One hole at infinite repulsion on a graph of eight sites and nine bonds

Seven electrons, at most one to a site, move with the hopping T for each spin, whose one-particle matrix is also called T. For this Hamiltonian H, enclose the lowest eigenvalue E₀, and compare it with the fully polarized states, for
  (a) T = (c₁†c₂ + c₁†c₃ + 3c₂†c₄ + c₃†c₄ + c₃†c₅ + 3c₄†c₆ + c₄†c₇ + 3c₅†c₇ + c₅†c₈ + h.c.)
  (b) T = (3c₁†c₂ + c₁†c₃ + 3c₂†c₄ + c₃†c₄ + c₃†c₅ + 3c₄†c₆ + c₄†c₇ + c₅†c₇ + c₅†c₈ + h.c.)
  (c) T = (c₁†c₂ + c₁†c₃ + c₂†c₄ + c₃†c₄ + c₃†c₅ + c₄†c₆ + c₄†c₇ + c₅†c₇ + c₅†c₈ + h.c.)
  (d) T = (c₁†c₂ + 3c₁†c₃ + c₂†c₄ + c₃†c₄ + 3c₃†c₅ + 2c₄†c₆ + 3c₄†c₇ + 2c₅†c₇ + 2c₅†c₈ + h.c.)

Bounds are rounded outwards (lower ones down, upper ones up). Percentages come from the rounded numbers as printed.

(a) Split a state by the hole's site. Each hop maps one part unitarily onto another, so by Cauchy–Schwarz the energy is at least that of one particle whose amplitudes are the parts' norms, with every hopping negative (Nagaoka). For a positive vector, the least ratio of image to vector bounds that matrix from below. The negative hoppings map (5, 13, 7, 19, 8, 12, 9, 2) to (−20, −62, −32, −91, −36, −57, −43, −8), so E₀ ≥ −91/19 ≥ −4.7895.

Among polarized electrons the hole moves with −T. Here −T already has only negative hoppings, so a polarized state is a ground state. The amplitudes (2, 6, 3, 9, 3, 6, 4, 1) go to (−9, −29, −14, −43, −16, −27, −18, −3), and ⟨H⟩ = −906/192 = −151/32 ≤ −4.7187.

Hence −4.7895 ≤ E₀ ≤ −4.7187, a gap of 1.5% of the trial energy's depth below the spectrum's mean (at 0). Numerically (uncertified) E₀ ≈ −4.7271, so the lower bound has 88% of the slack.

(b) The negative hoppings map (12, 18, 7, 19, 3, 11, 5, 1) to (−61, −93, −34, −99, −13, −57, −22, −3), so E₀ ≥ −99/19 ≥ −5.2106.

Here −T already has only negative hoppings, so a polarized state is a ground state. The amplitudes (5, 8, 3, 8, 1, 5, 2, 0) go to (−27, −39, −14, −44, −5, −24, −9, −1), and ⟨H⟩ = −984/192 = −41/8 = −5.125.

Hence −5.2106 ≤ E₀ ≤ −5.125, a gap of 1.7% of the trial energy's depth below the spectrum's mean (at 0). Numerically E₀ ≈ −5.1374, so the lower bound has 86% of the slack.

(c) The negative hoppings map (13, 13, 19, 21, 15, 9, 14, 6) to (−32, −34, −49, −55, −39, −21, −36, −15), so E₀ ≥ −55/21 ≥ −2.6191.

Here −T already has only negative hoppings, so a polarized state is a ground state. The amplitudes (4, 4, 6, 7, 5, 3, 5, 2) go to (−10, −11, −16, −18, −13, −7, −12, −5), and ⟨H⟩ = −462/180 = −77/30 ≤ −2.5666.

Hence −2.6191 ≤ E₀ ≤ −2.5666, a gap of 2.0% of the trial energy's depth below the spectrum's mean (at 0). Numerically E₀ ≈ −2.5714, so the lower bound has 91% of the slack.

(d) The negative hoppings map (14, 6, 23, 18, 22, 7, 18, 8) to (−75, −32, −126, −97, −121, −36, −98, −44), so E₀ ≥ −11/2 = −5.5.

Here −T already has only negative hoppings, so a polarized state is a ground state. The amplitudes (5, 2, 8, 6, 8, 2, 6, 3) go to (−26, −11, −45, −32, −42, −12, −34, −16), and ⟨H⟩ = −1316/242 = −658/121 ≤ −5.4380.

Hence −5.5 ≤ E₀ ≤ −5.4380, a gap of 1.1% of the trial energy's depth below the spectrum's mean (at 0). Numerically E₀ ≈ −5.4430, so the lower bound has 92% of the slack.